The vertical singlet–triplet gap of HBeBr, by partitioning

HBeBr is linear, in the order H–Be–Br along z. It has Be–H = 1.32 Å and Be–Br = 1.97 Å. Ĥ is the Coulomb Hamiltonian of 10 electrons (30 more are frozen) in 9 orbitals: 8σ² 9σ² 10σ² 4π⁴ of Hartree–Fock (RHF) in cc-pVDZ, and the 4 virtual combinations closest to the ANO-RCC-MB space. Its rounded integrals define a finite-basis problem, not the continuum one. Energies are in mEh, with totals counted from E(RHF) = −2587.669 Eh. The Fock levels are 8σ −1006 (84% on Br), 9σ −514 (64% on Br), 10σ −476, 4π −431 (93% on Br), 5π 124 (93% on Be), 11σ 240 (68% on Be) and 12σ 691 (54% on Be). Percentages are uncertified weights of orbitals on atoms and, below, of vectors in excitations i → a of the RHF determinant (only the largest are listed). The active orbitals are then relaxed to minimize the mean energy of the two states below (CASSCF), and keep their names.

Bound G = E(triplet) − E(singlet) between the lowest states of each spin in these orbitals (labels in C₂v), from growing sets of perturbatively selected configurations. Bounds are rounded outwards. Widths are taken from the printed bounds; other table entries, intermediate steps and diagnostics use unrounded values.

As an exception, the bounds on G come from the printed bounds on the two energies. The Ritz bound U is rounded up.

Each set starts from the heaviest configuration in its spin's lowest state, as found by an untimed diagonalization. The kept configurations give a Ritz bound U, with residual r. Replacing Ĥ's block among the others by anything smaller gives a lower bound, as a small Schur complement. Two choices are a flat floor q, and a scaled diagonal U + κ(D − U), with D each configuration's mean energy. The best q and κ are found from that whole block, and proved by Cholesky factorizations. For small r, the scaled bound is usually about U − e₂/κ, where e₂ = Σr²/(D − U) is the second-order correction.

The singlet (1436 ¹A₁ states) starts from RHF's occupations. Its largest second-order terms are 6.81 (9σ 4π → 5π 11σ), 5.76 (4π² → 5π²) and 5.69 (9σ 10σ → 11σ 12σ). With a residual norm of 225.51 and q = 233, the flat bound is 118.65 − √(114.35² + 225.51²) ≈ −134.2.
kept | ms | U | ‖r‖ | q | flat bound | e₂ | κ | scaled bound | state that limits κ
1 | 1800 | 4.3 | 226 | 233 | −134.2 | 42.5 | 0.51 | −69.4 | 75% 4π → 5π
7 | 1900 | −6.5 | 198 | 235 | −125.1 | 31.6 | 0.52 | −63.4 | 74% 4π → 5π
25 | 2100 | −29.5 | 117 | 549 | −54.4 | 8.47 | 0.60 | −44.3 | 10% 10σ 4π³ → 5π³ 11σ
98 | 2000 | −36.7 | 48.0 | 738 | −40.1 | 1.08 | 0.61 | −38.7 | 8.2% 10σ 4π⁴ → 5π⁴ 11σ
265 | 1600 | −37.71 | 22.8 | 893 | −38.34 | 0.205 | 0.64 | −38.06 | 11% 9σ² 4π⁴ → 5π⁴ 11σ²
647 | 3000 | −37.912 | 5.79 | 1541 | −37.937 | 0.0102 | 0.67 | −37.930 | 7.7% 8σ 9σ 4π⁴ → 5π⁴ 11σ 12σ
With 265 kept, the scaled bound is 0.14 under the uncertified −37.923, and the flat one 0.42.

The triplet (1880 ³A₁ states) starts from 4π → 5π. Left outside is a state that is 94% 4π → 5π, too low for a useful κ. With a residual norm of 241.26 and q = 217, the flat bound is 243.73 − √(26.73² + 241.26²) ≈ 0.9.
kept | ms | U | ‖r‖ | q | flat bound | e₂ | κ | scaled bound | state that limits κ
1 | 2200 | 270.5 | 241 | 217 | 0.9 | – | – | – | 94% 4π → 5π
8 | 5300 | 250.6 | 209 | 379 | 80.4 | 36.5 | 0.37 | 160.3 | 62% 10σ → 11σ
29 | 5900 | 235.0 | 171 | 386 | 96.5 | 20.9 | 0.42 | 179.7 | 66% 10σ → 11σ
114 | 4400 | 216.4 | 97.4 | 417 | 158.9 | 5.31 | 0.53 | 205.1 | 63% 10σ → 11σ
335 | 3800 | 211.2 | 38.7 | 585 | 206.0 | 0.684 | 0.62 | 210.0 | 8.3% 10σ 4π⁴ → 5π⁴ 12σ
847 | 6400 | 210.493 | 10.9 | 1033 | 210.332 | 0.0404 | 0.64 | 210.426 | 7.6% 9σ 10σ 4π⁴ → 5π⁴ 11σ 12σ
With 335 kept, the scaled bound is 0.45 under the uncertified 210.449, and the flat one 4.4. Plain U − e₂ is no bound: with 8 kept it gives 214.1, above that 210.449. Ignoring the signs outside the kept 335, as Gershgorin's discs do, would cut κ from 0.62 to −0.20.

Factorizations show that no other symmetry of either spin in this space falls below its bound. Row by row, with the better lower bound, G lies in [−3.4, 339.9], [166.8, 314.0], [209.2, 279.3], [241.8, 255.1], [247.71, 249.26] and [248.338, 248.423]. The last is [6.7576, 6.7600] eV, with a width of 0.034% of the uncertified |G| = 248.4 mEh. In this space the singlet is lower, as row 2 is the first to show.

Varying Be–Br, with new orbitals and about 45% kept:
Be–Br | singlet | energy | triplet | energy | G
1.97 Å | ¹A₁, 96% RHF's occupations | [−37.930, −37.912] | ³A₁, 94% 4π → 5π | [210.426, 210.493] | [248.338, 248.423]
2.30 Å | ¹A₁, 95% RHF's occupations | [−14.479, −14.468] | ³A₁, 90% 4π → 5π | [199.832, 199.878] | [214.300, 214.357]
3.20 Å | ¹A₁, 88% RHF's occupations | [77.393, 77.395] | ³A₁, 97% 10σ → 11σ | [148.405, 148.407] | [71.010, 71.014]

So G falls at each step from 1.97 Å to 3.20 Å.